Beyond T2 with three-electron density matrices: BeNH with Be–N at 2 Å, (6e, 7o)

The model geometry is linear, with these bond lengths in Å: Be–N 1.36; N–H 1.00. From there Be–N is set to 2 Å, the pieces moving rigidly. H is the Coulomb Hamiltonian of 6 electrons in the 7 natural orbitals of a ¹A₁ CASSCF/def2-SVP solution, with 3 inner orbitals (3 a₁) kept full. This finite model is defined by its integrals in double precision, and its lower bounds say nothing about the continuum.

Orbitals (C2v labels; main atomic weights; outer means beyond the valence shells):
1 (a₁): σ(Be–N); N 2p 44%, N 2s 30%
2 (b₁), 3 (b₂): π(Be–N); N 2p 76%, Be 2p 23%
4 (b₁), 5 (b₂): π*(Be–N); Be 2p 73%, N 2p 24%
6 (a₁): σ*(Be–N); Be 2s 64%, Be 2p 12%
7 (a₁): partly outer σ

The determinant Φ with occupations |2220000⟩ lies at −69.2869 hartree. E is H's lowest singlet eigenvalue, in millihartree (mEh) from there, and −E will be called the correlation energy. How much of the gap that the two-electron conditions leave do the four three-electron conditions close, and which of them matter?

Energy bounds are rounded outwards (lower ones down, upper ones up). The gaps and percentages that follow come from the printed numbers, except the last sentence's shares, which are rounded to add up to 100%.

⟨H⟩ is linear in the one- and two-electron density matrices (the moments), so its minimum under conditions that every state obeys is a lower bound, here certified in interval arithmetic. The minimizing moments are called the optimum. With annihilators a, occupations n = a†a and their total N, ⟨B†B⟩ ≥ 0 for any linear combination B of monomials aa (D), a†a† (Q) or a†a (G). For aaa (T1) or a†aa (T2), the three-electron terms cancel in ⟨B†B + BB†⟩ ≥ 0. The moments are spin-invariant, and obey the sum rules ⟨X(N − 6)⟩ = ⟨XS_z⟩ = 0 for X = 1 or a†a.

Full CI (142 ¹A₁ functions) gives a state Ψ with the leading weights |2220000⟩ 0.830, |2111100⟩ 0.034, |2022000⟩ 0.031, |2200200⟩ 0.031, |1121010⟩ 0.020, |1210110⟩ 0.020. Ψ proves E ≤ −169.8369 and is numerically exact, so a lower bound's gap to that is its own slack. With two-electron moments alone:
conditions | E ≥ | gap | gap over −E | seconds
DQG | −184.80 | 14.9631 | 8.8% | 0.1
DQG+T1 | −180.59 | 10.7531 | 6.3% | 0.2
DQG+T1+T2 | −172.78 | 2.9431 | 1.7% | 0.8

T1 and T2 each ask only that a sum of two squares be positive. With three-electron moments as further unknowns, each square can be held positive alone: ⟨B†B⟩ ≥ 0 for B of type aaa (D3) and a†a†a† (Q3), which add up to T1, and a†aa (E3) and a†a†a (F3), which add up to T2. The sum rules, now also with X = a†a†aa, tie the 20 electron triples to the 15 pairs. The unknowns grow from 209 to 2,027, and the new conditions are matrices of these sizes, by spatial symmetry.
operators | a₁ | a₂ | b₁ | b₂
D3, Q3, spin 1/2 | 32 | 24 | 28 | 28
D3, Q3, spin 3/2 | 7 | 12 | 8 | 8
E3, F3, spin 1/2 | 99 | 72 | 86 | 86
E3, F3, spin 3/2 | 39 | 36 | 36 | 36

Each line below adds some of them to DQG+T1+T2. An eigenvalue is the least value of a condition's mean square over B with coefficients of norm 1, and the last column has those below −10⁻⁵ of the conditions left out, at the optimum found. That optimum is uncertified. Its three-electron moments do not enter ⟨H⟩ and need not be unique, so one violated inequality can sometimes be mended at no cost, even where the whole condition cannot.
added | E ≥ | gap over −E | share of the DQG+T1+T2 gap closed | seconds | eigenvalues
D3 and Q3 | −172.78 | 1.7% | 0% | 9.4 | E3 −0.021, F3 −0.022
E3 | −170.215 | 0.22% | 87% | 8.1 | D3 −0.00007, Q3 −0.00069, F3 −0.0014
F3 | −170.492 | 0.39% | 78% | 9.2 | D3 −0.0011, Q3 −0.00002, E3 −0.0025
E3 and F3 | −170.0360 | 0.12% | 93% | 9.7 | D3 −0.00004
all four | −170.0230 | 0.11% | 94% | 10 | –

With D3 and Q3, the optimum violates F3, for example on orbitals 2, 3 [π(Be–N)] and 7 [partly outer σ]. Take B₁ = a†₂↑a†₂↓a₇↓ and B₂ = a†₃↑a†₃↓a₇↓.
rounded mean of | Ψ | optimum
B₁†B₁ = (1−n₂↑)(1−n₂↓)n₇↓ = n₇↓ − n₂↑n₇↓ − n₂↓n₇↓ + n₂↑n₂↓n₇↓ | 0.0004 | −0.0001
B₂†B₂ = (1−n₃↑)(1−n₃↓)n₇↓ | 0.0004 | −0.0001
B₁†B₂ = n₇↓a†₃↑a†₃↓a₂↓a₂↑ | 0.0002 | −0.0010
The last column's −0.0001 for B₁ is already impossible, and the cross term makes it worse. For B = B₁ + B₂, ⟨B†B⟩ = −0.0001 − 0.0001 − 2×0.0010 = −0.0022, against 0.0012 in Ψ. T2 lets this pass, because the optimum's ⟨BB†⟩ is about 1.8, which makes up for it. Imposing this 2×2 block alone gains next to nothing.

With F3, the optimum violates E3, for example on orbitals 4 [π*(Be–N)], 6 [σ*(Be–N)] and 7 [partly outer σ]. For B = a†₄↓a₇↑a₆↑, B†B = (1−n₄↓)n₆↑n₇↑ = n₆↑n₇↑ − n₄↓n₆↑n₇↑ has the rounded mean 0.0000 in Ψ, but −0.0002 in that optimum. T2 lets this pass, because the optimum's ⟨BB†⟩ is about 0.056, which makes up for it. Imposing this inequality alone gains next to nothing.

The optima can be compared with Ψ. In this selection, n with no arrow counts both spins, and S is an orbital's spin.
rounded mean of | Ψ | all four | DQG+T1+T2 | DQG
n₁ | 1.925 | 1.924 | 1.922 | 1.917
n₂, n₃ | 1.854 | 1.853 | 1.845 | 1.826
n₄, n₅ | 0.140 | 0.141 | 0.148 | 0.162
n₆ | 0.082 | 0.083 | 0.086 | 0.100
n₇ | 0.005 | 0.005 | 0.005 | 0.008
a†₄↑a†₄↓a₂↓a₂↑ | −0.179 | −0.180 | −0.183 | −0.193
a†₆↑a†₆↓a₁↓a₁↑ | −0.095 | −0.096 | −0.097 | −0.100
a†₆↑a†₆↓a₂↓a₂↑ | −0.049 | −0.049 | −0.050 | −0.062
S₂·S₄ | −0.025 | −0.025 | −0.023 | −0.027
S₂·S₃ | −0.019 | −0.019 | −0.021 | −0.027

So −170.0230 ≤ E ≤ −169.8369. The three-electron conditions divide the gap by about 2.9431/0.1861 = 16, for 13 times the run time. What is left is the sum of the certificate's squares in Ψ. In the one found, before rounding, E3 holds 65%, F3 holds 26% and D3 holds 9%.